Euler–Rayleigh sums for a finite-range well in three dimensions

(a) A particle in three dimensions has H = p² − λv, with ħ = 1, v = 1 + 3r for r < 1 and v = 0 beyond. Enclose the coupling λ₁ above which it has a negative level with angular momentum ℓ = 3. Also bound the next such coupling λ₂ with the same symmetry.
(b) As in (a), with v = 1 + 3r³ in place of 1 + 3r.
(c) As in (a), with v = 1 + 3r⁴ in place of 1 + 3r.

Bounds are rounded outwards (lower ones down, upper ones up). Gaps and percentages come from the rounded numbers as printed.

(a) Writing ψ = r³Yf(r), with Y a spherical harmonic, makes f a radial function in 9 dimensions, with ∇²f = f″ + 8f′/r and weight r⁸. At zero energy f ∝ 1/r⁷ outside, so f′(1) = −7f(1). The regular solution of −∇²f = λvf is Σ(−λ)ᵏfₖ, with f₀ = 1, and each rⁿ in vfₖ puts rⁿ⁺²/((n + 2)(n + 9)) into fₖ₊₁. With cₖ = fₖ(1) + fₖ′(1)/7, Σ(−λ)ᵏcₖ is entire of order ½ and equals Π(1 − λ/λⱼ). Newton's identities give sₖ = Σλⱼ⁻ᵏ, and sₖ^(−1/k) < λ₁ < sₖ₋₁/sₖ.

Order 1:
  f₁ = r²/18 + r³/10
  c₁ = 1/14 + 1/7 = 3/14
  s₁ = c₁ = 3/14
so λ₁ ≥ 4.66.

Order 2:
  f₂ = r⁴/792 + r⁵/225 + r⁶/260
  c₂ = 1/504 + 4/525 + 1/140 = 211/12600
  s₂ = c₁s₁ − 2c₂ = 9/196 − 211/6300 = 137/11025
so λ₁ ≥ 8.97 and λ₁ ≤ 17.25.

Order 3:
  f₃ = r⁶/61776 + 163r⁷/1940400 + 67r⁸/468000 + r⁹/12480
  c₃ = 1/33264 + 163/970200 + 67/218400 + 1/5460 = 104129/151351200
  s₃ = c₁s₂ − c₂s₁ + 3c₃ = 137/51450 − 211/58800 + 104129/50450400 = 80401/70630560
so λ₁ ≥ 9.57 and λ₁ ≤ 10.92.

So 9.57 ≤ λ₁ ≤ 10.92, a gap of 14% of λ₁ itself. Numerically (uncertified) λ₁ ≈ 9.733. On the same scale the lower bounds 4.66, 8.97 and 9.57 miss it by 52%, 7.8% and 1.7%, and the upper bounds 17.25 and 10.92 by 77% and 12%.

Removing the first term from s₂, which works best, gives λ₂ ≥ (137/11025 − 1/10.92²)^(−1/2) ≥ 15.7, against about 28.0 (uncertified).

(b) Order 1:
  f₁ = r²/18 + r⁵/20
  c₁ = 1/14 + 3/35 = 11/70
  s₁ = c₁ = 11/70
so λ₁ ≥ 6.36.

Order 2:
  f₂ = r⁴/792 + 13r⁷/5880 + 3r¹⁰/3400
  c₂ = 1/504 + 13/2940 + 3/1400 = 377/44100
  s₂ = c₁s₁ − 2c₂ = 121/4900 − 377/22050 = 67/8820
so λ₁ ≥ 11.47 and λ₁ ≤ 20.69.

Order 3:
  f₃ = r⁶/61776 + 97r⁹/2328480 + 313r¹²/9496200 + 3r¹⁵/374000
  c₃ = 1/33264 + 97/1018710 + 313/3498600 + 3/119000 = 48889/203742000
  s₃ = c₁s₂ − c₂s₁ + 3c₃ = 737/617400 − 4147/3087000 + 48889/67914000 = 1549/2716560
so λ₁ ≥ 12.05 and λ₁ ≤ 13.33.

So 12.05 ≤ λ₁ ≤ 13.33, a gap of 11% of λ₁ itself. Numerically (uncertified) λ₁ ≈ 12.181. On the same scale the lower bounds 6.36, 11.47 and 12.05 miss it by 48%, 5.8% and 1.1%, and the upper bounds 20.69 and 13.33 by 70% and 9.4%.

Removing the first term from s₂, which works best, gives λ₂ ≥ (67/8820 − 1/13.33²)^(−1/2) ≥ 22.5, against about 41.0 (uncertified).

(c) Order 1:
  f₁ = r²/18 + r⁶/26
  c₁ = 1/14 + 1/14 = 1/7
  s₁ = c₁ = 1/7
so λ₁ ≥ 7.

Order 2:
  f₂ = r⁴/792 + r⁸/585 + r¹²/1976
  c₂ = 1/504 + 1/273 + 1/728 = 23/3276
  s₂ = c₁s₁ − 2c₂ = 1/49 − 23/1638 = 73/11466
so λ₁ ≥ 12.53 and λ₁ ≤ 22.44.

Order 3:
  f₃ = r⁶/61776 + 283r¹⁰/8751600 + 167r¹⁴/8714160 + r¹⁸/296400
  c₃ = 1/33264 + 283/3603600 + 167/2904720 + 1/82992 = 64033/359459100
  s₃ = c₁s₂ − c₂s₁ + 3c₃ = 73/80262 − 23/22932 + 64033/119819700 = 92464/209684475
so λ₁ ≥ 13.13 and λ₁ ≤ 14.44.

So 13.13 ≤ λ₁ ≤ 14.44, a gap of 9.9% of λ₁ itself. Numerically (uncertified) λ₁ ≈ 13.257. On the same scale the lower bounds 7.00, 12.53 and 13.13 miss it by 47%, 5.5% and 0.96%, and the upper bounds 22.44 and 14.44 by 69% and 8.9%.

Removing the first term from s₂, which works best, gives λ₂ ≥ (73/11466 − 1/14.44²)^(−1/2) ≥ 25.2, against about 46.3 (uncertified).